Replacing the long-range repulsion in a C₉H₇ radical with one square and one hexagon by a short-range lower bound

The molecule is C₉H₇, with the SMILES [CH2]c1ccc2c(c1)C=C2. Its nine carbons, numbered in that order, have one π orbital each, and the 10 bonds are 1–2–…–7, 8–9, 2–7, 5–9 and 6–8. The Hamiltonian is H = −t Σ hᵢⱼ + U Σ nᵢ↑nᵢ↓ + Σ Vᵢⱼ(nᵢ − 1)(nⱼ − 1), where hᵢⱼ = Σσ (c†ᵢσ cⱼσ + h.c.) hops along a bond. Here t = 2.4 eV and U = 11.13 eV. The geometry is idealized as flat, with bonds of 1.4 Å, regular rings and radial bonds from the rings. The last sum has each pair of atoms once. At r Å apart, Vᵢⱼ is the Mataga–Nishimoto form U/(1 + Ur/14.4) rounded to 0.01 eV, which at the shortest distances gives 5.35 eV at 1.40 Å, 4.40 eV at 1.98 Å and 3.87 eV at 2.425 Å.

E₀ is the lowest energy of this finite Pariser–Parr–Pople model with nine π electrons. How much of the repulsion can a short-range model keep, while staying below it as an operator?

Bounds are rounded outwards (lower ones down, upper ones up), and the uniform repulsion W is rounded down. Errors come from the printed numbers.

Up to one-body terms the repulsion is ½Σᵢⱼ Vᵢⱼnᵢnⱼ, with Vᵢᵢ = U. Some of its rows are:
atom 1: 11.13, 5.35, 3.87, 2.88, 2.62, 2.88, 3.87, 2.26, 2.13
atom 2: 5.35, 11.13, 5.35, 3.87, 3.52, 3.87, 5.35, 2.81, 2.68
atom 3: 3.87, 5.35, 11.13, 5.35, 3.87, 3.52, 3.87, 2.68, 2.81
atom 4: 2.88, 3.87, 5.35, 11.13, 5.35, 3.87, 3.52, 3.10, 3.60
atom 5: 2.62, 3.52, 3.87, 5.35, 11.13, 5.35, 3.87, 4.40, 5.35
atom 6: 2.88, 3.87, 3.52, 3.87, 5.35, 11.13, 5.35, 5.35, 4.40
atom 7: 3.87, 5.35, 3.87, 3.52, 3.87, 5.35, 11.13, 3.60, 3.10
atom 8: 2.26, 2.81, 2.68, 3.10, 4.40, 5.35, 3.60, 11.13, 5.35

Put xᵢ = nᵢ − 1, so that Σxᵢ = 0; all eigenvalues below are on such neutral vectors. If V − W is positive semidefinite on them, dropping ½x·(V − W)x can only lower the energy. This is Onsager's argument, and it leaves the repulsion W and a one-body potential. The simpler model's ground state, tried in the full H, also gives an upper bound. A uniform on-site W can be as large as V's least eigenvalue, 4.491 eV, whose charge pattern is (0.07, −0.33, 0.27, −0.32, 0.49, −0.48, 0.32, 0.25, −0.27). With W = 4.49 eV, the dropped term's mean in H's numerical ground state is spread over V's eigenvectors as follows.

eigenvalue v | ⟨x²⟩ along it | ½(v − 4.49)⟨x²⟩
4.491 | 0.5472 | 0.0003
4.918 | 0.4499 | 0.096
5.260 | 0.4543 | 0.175
5.888 | 0.3830 | 0.268
6.404 | 0.2892 | 0.277
7.733 | 0.1805 | 0.293
9.615 | 0.1469 | 0.376
13.405 | 0.0959 | 0.427

A small semidefinite program then chooses, for each of three ranges, a W that is positive semidefinite on neutral vectors and makes that mean nearly least, and V − W ⪰ 0 is checked exactly after rounding. The table has each entry where some W isn't 0.

atom or pair | V | W on-site | W up to one bond | W up to two bonds
1 | 11.13 | 7.44 | 6.25 | 9.02
2 | 11.13 | 3.78 | 5.49 | 7.42
3 | 11.13 | 5.04 | 6.78 | 7.99
4 | 11.13 | 4.75 | 7.05 | 7.20
5 | 11.13 | 4.03 | 5.77 | 7.51
6 | 11.13 | 3.56 | 6.07 | 7.11
7 | 11.13 | 5.59 | 6.28 | 7.83
8 | 11.13 | 5.31 | 6.74 | 8.45
9 | 11.13 | 4.93 | 5.93 | 8.00
1–2 | 5.35 | 0 | 0.41 | 2.58
2–3 | 5.35 | 0 | 0.76 | 2.07
2–7 | 5.35 | 0 | 0.62 | 2.13
3–4 | 5.35 | 0 | 1.45 | 1.84
4–5 | 5.35 | 0 | 0.96 | 1.60
5–6 | 5.35 | 0 | 0.56 | 1.60
5–9 | 5.35 | 0 | 0.52 | 2.32
6–7 | 5.35 | 0 | 0.87 | 1.70
6–8 | 5.35 | 0 | 0.89 | 2.09
8–9 | 5.35 | 0 | 0.93 | 2.59
1–3 | 3.87 | 0 | 0 | 1.47
1–7 | 3.87 | 0 | 0 | 1.34
2–4 | 3.87 | 0 | 0 | 0.13
2–6 | 3.87 | 0 | 0 | 0.26
3–5 | 3.87 | 0 | 0 | 0.50
3–7 | 3.87 | 0 | 0 | 0.74
4–6 | 3.87 | 0 | 0 | −0.03
4–9 | 3.60 | 0 | 0 | 0.45
5–7 | 3.87 | 0 | 0 | 0.51
5–8 | 4.40 | 0 | 0 | 1.50
6–9 | 4.40 | 0 | 0 | 0.97
7–8 | 3.60 | 0 | 0 | 0.67

Each interacting model's energy is certified by Barta's inequality in Lieb's cone of spin-reflection-positive states, in about 0.04 s. The best determinant found gives −15.107 eV, which is 1.491 eV above the last row's upper bound. Errors are measured from that bound, as shares of this correlation energy.

W | largest eigenvalue of V − W | dropped term's mean in H's state | Σ⟨nᵢ↑nᵢ↓⟩ in the simpler model | E₀ ≥ | E₀ ≤ | lower bound's error
none (Hartree) | 13.41 | 7.630 | 2.19 | −27.083 | −13.372 | 703%
uniform on-site | 8.92 | 1.912 | 1.51 | −18.787 | −16.253 | 147%
on-site | 8.40 | 1.545 | 1.44 | −18.355 | −16.344 | 118%
up to one bond | 6.24 | 0.623 | 1.35 | −17.271 | −16.540 | 45%
up to two bonds | 0.99 | 0.150 | 1.29 | −16.752 | −16.596 | 10%
all of V | 0.00 | 0.000 | 1.27 | −16.599 | −16.598 | –

Cutting V off in the fluctuations x, while keeping the one-body potential, isn't safe. Taking U alone or U and the bonds' Vᵢⱼ as W leaves least eigenvalues of −6.64 and −7.78 eV in V − W, and gives energies of about −11.537 and −17.195 eV, the first of which is above E₀.